Magnetization steps of spins 3/2 on a fan of 7 triangles

All 9 sites have spin s = 3/2. H = Σ J Sᵢ·Sⱼ over 15 bonds:
J = 3 on 1–2, 2–3, 3–4, 4–5, 5–6, 6–7, 7–8
J = 2 on 1–9, 2–9, 3–9, 4–9, 5–9, 6–9, 7–9, 8–9
Bound the lowest energy E(S) of each total spin. With M the total Sᶻ, which M are provably the ground state's in H − hM?

Bounds on E(S) are rounded outwards (lower ones down, upper ones up). Gaps, steps and percentages come from the printed numbers.

The polarized state has E(27/2) = 7×6.75 + 8×4.5 = 83.25. A magnon Σ uᵢS⁻ᵢ lowers this by ε if εuᵢ = Σⱼ J sⱼ(uᵢ − uⱼ). Here Σⱼ J sⱼ is 7.5 on {1,8}, 12 on {2…7} and 24 on {9}, which leads to ε(ε − 12)(ε − 27)(ε² − 24ε + 207/2)(ε⁴ − 48ε³ + 783ε² − 4968ε + 79137/8) = 0. The largest ε is 27. With each spin split into 2s spins 1/2, magnons are bosons whose hard cores and SᶻSᶻ repulsion (J > 0) only raise the energy, so E(27/2 − k) ≥ 83.25 − 27k, and ε is the saturation field. A mode with this ε has u = 1 on {1…8} and −8 on {9}.

For S = 21/2, split H − 21M into solvable pieces, whose minima add up to a lower bound. S(A) sums the spins on the sites A, and a ⊗ b → c gives the sizes of two spins and of their sum. M′ is a piece's own M:
  (7/3) S₁·S₂ − 7M′ is least at 3/2 ⊗ 3/2 → 2: (7/3)×(−3/4) − 7×2 = −63/4; likewise S₇·S₈
  (7/6) S₂·S₃ − (7/2)M′ is least at 3/2 ⊗ 3/2 → 2: (7/6)×(−3/4) − (7/2)×2 = −63/8; likewise S₆·S₇
  (8/3) S₃·S₄ − 8M′ is least at 3/2 ⊗ 3/2 → 2: (8/3)×(−3/4) − 8×2 = −18; likewise S₅·S₆
  2 S₄·S₅ − 6M′ is least at 3/2 ⊗ 3/2 → 2: 2×(−3/4) − 6×2 = −27/2
  (2/3) S₂·S(1,3) − 3M′ is least at 3/2 ⊗ 3 → 7/2: (2/3)×0 − 3×(7/2) = −21/2; likewise S₇·S(6,8)
  (1/3) S₉·S(1,2,3,8) − (11/6)M′ is least at 3/2 ⊗ 6 → 9/2: (1/3)×(−21/2) − (11/6)×(9/2) = −47/4; likewise S₉·S(1,6,7,8)
  (1/2) S₉·S(1,2,4,8) − (11/4)M′ is least at 3/2 ⊗ 6 → 9/2: (1/2)×(−21/2) − (11/4)×(9/2) = −141/8; likewise S₉·S(1,5,7,8)
  (1/6) S₉·S(1,3,4,8) − (11/12)M′ is least at 3/2 ⊗ 6 → 9/2: (1/6)×(−21/2) − (11/12)×(9/2) = −47/8; likewise S₉·S(1,5,6,8)
  (7/12) S(2,3,9)² − (35/12)M′ is least at spin 3/2: (7/12)×(15/4) − (35/12)×(3/2) = −35/16; likewise S(6,7,9)²
  (1/6) S(3,4,9)² − (5/6)M′ is least at spin 3/2: (1/6)×(15/4) − (5/6)×(3/2) = −5/8; likewise S(5,6,9)²
  (1/2) S(4,5,9)² − (5/2)M′ is least at spin 3/2: (1/2)×(15/4) − (5/2)×(3/2) = −15/8
Bonds in several pieces get their full J: 7/3 + 2/3 = 3 on 1–2; 2×1/2 + 2×1/3 + 2×1/6 = 2 on 1–9; 2×7/6 + 2/3 = 3 on 2–3; 7/6 + 1/2 + 1/3 = 2 on 2–9; 8/3 + 1/3 = 3 on 3–4; 7/6 + 2×1/3 + 1/6 = 2 on 3–9; 2 + 1 = 3 on 4–5; 1 + 1/2 + 1/3 + 1/6 = 2 on 4–9 (and bonds equivalent by symmetry). The pieces' fields total 7 + 3 + 2×11/4 + 2×11/6 + 2×11/12 = 21 on 1, 8; 7 + 7/2 + 3 + 35/12 + 11/4 + 11/6 = 21 on 2, 7; 8 + 7/2 + 3 + 35/12 + 11/6 + 11/12 + 5/6 = 21 on 3, 6; 8 + 6 + 11/4 + 5/2 + 11/12 + 5/6 = 21 on 4, 5; 2×35/12 + 2×11/4 + 5/2 + 2×11/6 + 2×11/12 + 2×5/6 = 21 on 9. Subtract the squares' s(s+1) terms, 45/2. The sum is −2×63/4 − 2×63/8 − 2×18 − 27/2 − 2×21/2 − 2×47/4 − 2×141/8 − 2×47/8 − 2×35/16 − 2×5/8 − 15/8 − 45/2 = −873/4, so at M = S, E(S) ≥ −873/4 + 21S.

A moment bound minimizes ⟨H⟩ requiring only ⟨O†O⟩ ≥ 0 for spin polynomials O of a given degree (at degree 3, scalars and vectors on connected sites), and that S² acts as S(S+1) in the moments used. From degree 2 it also uses two facts about a sector's lowest state: ⟨[H, Sᵢ·Sⱼ×Sₖ]⟩ = 0, and ⟨[O, [H, O]]⟩ ≥ 0 for O = Σ c Sᵢ·Sⱼ. At S = 21/2 the sizes are 20 (<0.1 s), 366 (0.3 s) and 2008 (6 s) moments. Certified bounds on E(S), with the pieces retuned for each S:
S | multiplets | magnons ≥ | pieces ≥ | degree 1 ≥ | degree 2 ≥ | degree 3 ≥ | trial ≤
25/2 | 8 | 56.25 | 52.56 | 8.62 | 56.24 | 56.24 | 56.25
23/2 | 36 | 29.25 | 25.25 | −7.83 | 31.24 | 31.24 | 31.26
21/2 | 120 | 2.25 | 2.25 | −22.55 | 8.24 | 8.24 | 8.26
19/2 | 321 | −24.75 | −16.25 | −35.63 | −6.59 | −6.07 | −6.06
17/2 | 720 | −51.75 | −31.75 | −47.14 | −19.64 | −18.96 | −18.87
15/2 | 1392 | −78.75 | −45.75 | −57.14 | −31.03 | −30.25 | −30.09
13/2 | 2352 | −105.75 | −56.75 | −65.67 | −40.86 | −40.02 | −39.82
11/2 | 3501 | −132.75 | −67.75 | −72.74 | −49.17 | −48.30 | −48.08
9/2 | 4600 | −159.75 | −74.81 | −78.38 | −56.00 | −55.14 | −54.91
7/2 | 5300 | −186.75 | −81.21 | −82.58 | −61.38 | −60.55 | −60.33
5/2 | 5256 | −213.75 | −83.38 | −85.33 | −65.30 | −64.54 | −64.34
3/2 | 4269 | −240.75 | −83.68 | −86.56 | −67.65 | −67.02 | −66.88
1/2 | 2400 | −267.75 | −83.68 | −86.19 | −68.14 | −68.05 | −67.67
At S = 1/2 the degree 3 minimization didn't converge, so that bound holds but may be needlessly low.

Relative to the spectrum's width, about 83.25 + 67.67 = 150.92, the worst gaps to the trial energies are 133% for magnons (at S = 1/2), 14% for pieces (at S = 7/2), 32% for degree 1 (at S = 25/2), 0.72% for degree 2 (at S = 9/2) and 0.25% for degree 3 (at S = 1/2).

M = S is lowest wherever its trial energy − hS is below the lower bound − hS′ of every other spin S′. That proves these steps below saturation:
  M = 1/2 between h = 0 and −67.02 + 67.67 = 0.65
  M = 3/2 between h = −66.88 + 68.05 = 1.17 and −64.54 + 66.88 = 2.34
  M = 5/2 between h = −64.34 + 67.02 = 2.68 and −60.55 + 64.34 = 3.79
  M = 7/2 between h = −60.33 + 64.54 = 4.21 and −55.14 + 60.33 = 5.19
  M = 9/2 between h = −54.91 + 60.55 = 5.64 and −48.3 + 54.91 = 6.61
  M = 11/2 between h = −48.08 + 55.14 = 7.06 and −40.02 + 48.08 = 8.06
  M = 13/2 between h = −39.82 + 48.3 = 8.48 and −30.25 + 39.82 = 9.57
  M = 15/2 between h = −30.09 + 40.02 = 9.93 and −18.96 + 30.09 = 11.13
  M = 17/2 between h = −18.87 + 30.25 = 11.38 and −6.07 + 18.87 = 12.8
  M = 19/2 between h = −6.06 + 18.96 = 12.9 and 8.24 + 6.06 = 14.3
  M = 21/2 between h = 8.26 + 6.07 = 14.33 and 31.24 − 8.26 = 22.98
  M = 23/2 between h = 31.26 − 8.24 = 23.02 and 56.25 − 31.26 = 24.99
  M = 25/2 between h = 56.25 − 31.24 = 25.01 and 83.25 − 56.25 = 27
The widest of these, at 7/9 of the full M, spans 32% of the saturation field.